The head of the 3 ← 0 band of ¹³⁰Te³⁷Cl⁺

For the ³Σ⁻ state of ¹³⁰Te³⁷Cl⁺, with electron spin ignored, let ρ = r/(2.243 Å) > 0 be the scaled bond length and z = 1 − 1/ρ. At rotational quantum number J, in cm⁻¹,

H_J = 0.1164(−d²/dρ² + J(J + 1)/ρ²) + V, V = 408400z² − 617000z³ − 688000z⁴ − 1808000z⁵ + 41000000z⁶.

The constant B = 0.1164 belongs to the reduced mass 28.777 u. V was fitted to CCSD(T)/def2-TZVPP energies from 2.05 to 2.52 Å (rms error 1 cm⁻¹ about its unrounded minimum) and made to keep a single well outside that range; the rounded numbers define H_J.

Its eigenvalues are E(v, J), v = 0, 1, …. The R branch has lines R(J) = E(3, J + 1) − E(0, J). Find a J at which they stop rising and turn back, and prove it. All claims are about this model, not about experiment.

Bounds, including derived ones, are rounded outwards (lower ones down, upper ones up). Widths come from the rounded bounds, not all of which are printed.

An uncertified grid solution has rotational constants B₀ = 0.116165 and B₃ = 0.114727. With m = J + 1 the lines are then near 1288.50 + 0.230892m − 0.001438m², highest at J ≈ 79.3. The centrifugal term −4Dm³, with D = 0.1164²/408400 = 3.32×10⁻⁸, moves this to 78.4, and the grid's own lines peak at J = 78. A proof needs opposite signs for

R(78) − R(77) = E(3, 79) − E(3, 78) − E(0, 78) + E(0, 77),
R(79) − R(78) = E(3, 80) − E(3, 79) − E(0, 79) + E(0, 78).

Upper bounds alone decide neither. Sharp lower bounds up to v = 3 need a rough one on v = 4. Sturm's theorem gives V ≥ 313000(z − 0.0017)² − 4 on z < 1. This Kratzer potential has the exact levels 313000·0.9983²·(1 − g/n²) − 4, with g = 313000/0.1164 = 2689003.44 and n = v + ½ + √(g + (J + ½)²). Hence E(4, 77) ≥ 2390.5 (n = 1646.148466), E(4, 78) ≥ 2408.3 (n = 1646.195979), E(4, 79) ≥ 2426.4 (n = 1646.244099) and E(4, 80) ≥ 2444.8 (n = 1646.292827).

At J = 79, the 4 functions ρ^(1846 + k) exp(−1834ρ), k = 0, 1, 2, 3, have Ritz values θ = 950.3970, 1380.2942, 1806.9616, 2230.5141, rounded up. The residuals (H − θᵢ)φᵢ of the Ritz vectors have the Gram matrix

G ≈ [3.84036, −26.6366, 1.80838, 4.88702; −26.6366, 188.025, −46.0553, 1.88872; 1.80838, −46.0553, 470.634, −105.028; 4.88702, 1.88872, −105.028, 926.569].

The distances to 2426.4 are d = 1476.00, 1046.11, 619.438, 195.886. Lehmann's lower bounds are the eigenvalues of the matrix form of Temple's formula,

θᵢδᵢⱼ − Gᵢⱼ/√(dᵢdⱼ) ≈ [950.3944, 0.0214, −0.0019, −0.0091; 0.0214, 1380.1144, 0.0572, −0.0042; −0.0019, 0.0572, 1806.2017, 0.3015; −0.0091, −0.0042, 0.3015, 2225.7839],

namely E(0, 79) ≥ 950.3943, E(1, 79) ≥ 1380.1143, E(2, 79) ≥ 1806.2015 and E(3, 79) ≥ 2225.7841.

The table's first two rows take their upper bounds from ρ^1846 to ρ^1849, times exp(−1834ρ), and each later row adds one power at either end. Widths of enclosures are relative to 2B = 0.2328, the spacing of lines near the band's origin. Bounds that are not printed are kept to 7 decimals. Lehmann's times leave out optimizing the Kratzer potential and the exponents.

lower bounds | width of E(0, 79) | width of E(3, 79) | R(78) − R(77) | R(79) − R(78) | time
Kratzer | 14400% | 77500% | [−214, 214] | [−214, 214] | 200 ms
Lehmann, 4 functions | 1.2% | 2030% | [−4.8, 4.8] | [−4.8, 4.8] | 30 ms
Lehmann, 6 functions | 0.0059% | 1990% | [−4.7, 4.7] | [−4.7, 4.7] | 30 ms
Lehmann, 8 functions | 4.3×10⁻⁵% | 3.6% | [−0.007, 0.010] | [−0.010, 0.007] | 40 ms
Lehmann, 10 functions | 4.3×10⁻⁵% | 0.10% | [0.00123, 0.00169] | [−0.00177, −0.00128] | 40 ms
Lehmann, 12 functions | 4.3×10⁻⁵% | 0.0032% | [0.001461, 0.001477] | [−0.001527, −0.001510] | 40 ms
Lehmann, 14 functions | 4.3×10⁻⁵% | 4.3×10⁻⁵% | [0.0014689, 0.0014693] | [−0.0015187, −0.0015183] | 50 ms

Both signs are first decided with 10 functions. The last row gives

J | E(0, J) | E(3, J + 1) | R(J)
77 | [914.0480860, 914.0480861] | [2211.7268809, 2211.7268810] | [1297.6787948, 1297.6787950]
78 | [932.1064861, 932.1064862] | [2229.7867501, 2229.7867502] | [1297.6802639, 1297.6802641]
79 | [950.3947473, 950.3947474] | [2248.0734928, 2248.0734929] | [1297.6787454, 1297.6787456]

So the R branch of ¹³⁰Te³⁷Cl⁺ turns back at J = 78, about 9.18 cm⁻¹ above the band's origin. The rigid estimate 79.3 is 1 line too late, and the corrected one, 78.4, names the right line.

Gaps and ratios use the printed bounds unless stated. Intermediate decimals and uncertified values are each rounded from full precision.